25 electrons in a two-dimensional parabolic dot

N = 25 electrons have H = Σ½(pᵢ² + rᵢ²) + ΣV(rᵢⱼ) on ℝ², in oscillator units, with V = 2/r for each of 300 pair distances r. The ratio of the oscillator length to the effective Bohr radius is thus 2. E is the ground-state energy.

Bounds are rounded outwards (lower ones down, upper ones up), and the constants in the tangent bound in the safe direction. Gaps come from the printed numbers.

Filling shells gives 2 × 1 + 4 × 2 + 6 × 3 + 8 × 4 + 5 × 5 = 85 for V = 0, of which 84 is internal. Keeping fractions x of the internal kinetic energy and y of the trap leaves 84√(xy).

Tangent: convexity in r² gives 1/r ≥ 3/(2 × 3.95) − r²/(2 × 3.95³). Over 300 pairs that uses 25 × 2/3.95³ ≤ 0.81130 of the trap, so E ≥ 1 + 84√0.18870 + 900/3.95, at least 265.33.

Pairs: give them 0.3 of the kinetic energy and 0.87 of the trap, as 0.6p²/25 + 0.87r²/50 + 2/r each. Its levels are certified to be at least 0.8126 if even and 0.8143 if odd, and the Young diagram [2¹²,1] allows the most even pairs, (300 − 132)/2 = 84. So E ≥ 1 + 84√(0.7 × 0.13) + 84 × 0.8126 + 216 × 0.8143 ≥ 270.48. Giving them everything, as Hall and Post do, yields 267.27.

Onsager: centre a countercharge 25 on the centre of mass, ρ = 0, with surface density ∝ √(5.2² − ρ²). In the plane its potential is at least 18.75π(1 − ρ²/54.08)/5.2, and its self-energy is 187.5π/5.2. Spreading each electron on a sphere of radius 5.2/√75 costs at most √75/5.2. As field energy is positive, ΣV + 0.83786 × ½Σρᵢ² ≥ 2 × (169.918 − 41.636) up to rounding, so E ≥ 1 + 84√0.16214 + 256.564, at least 291.38.

From above, average the C(10, 5) determinants of least quanta at internal frequency Ω. By relative quanta q, with 1/r in units of √(πΩ/2):
q | pairs | ⟨1/r⟩ | product
0 | 415/16 | 1 | 25.938
1 | 9095/96 | 1/2 | 47.370
2 | 5945/192 | 1/2 | 15.482
3 | 615/8 | 3/8 | 28.828
4 | 1225/64 | 3/8 | 7.178
5 | 1185/32 | 5/16 | 11.572
6 | 1295/192 | 5/16 | 2.108
7 | 385/48 | 35/128 | 2.193
8 | 35/64 | 35/128 | 0.150
The sum is 140.819, so the energy is 1 + 42(Ω + 1/Ω) + 352.981√Ω, and Ω = 0.35 gives E ≤ 344.53.

Relative to the shift 344.53 − 85, the gaps are 31% for the tangent, 29% for pairs and 20% for Onsager, so 291.38 ≤ E ≤ 344.53.

For other N:
N | free | tangent point | tangent bound | radius | Onsager | Ω | upper
12 | 28 | 3.15 | 76.86 | 4.2 | 76.79 | 0.4 | 98.04
24 | 80 | 3.9 | 247.81 | 5.15 | 270.91 | 0.35 | 321.48
26 | 90 | 4 | 283.28 | 5.25 | 312.43 | 0.35 | 368.18
50 | 238 | 4.9 | 842.79 | 6.45 | 989.77 | 0.31 | 1112.84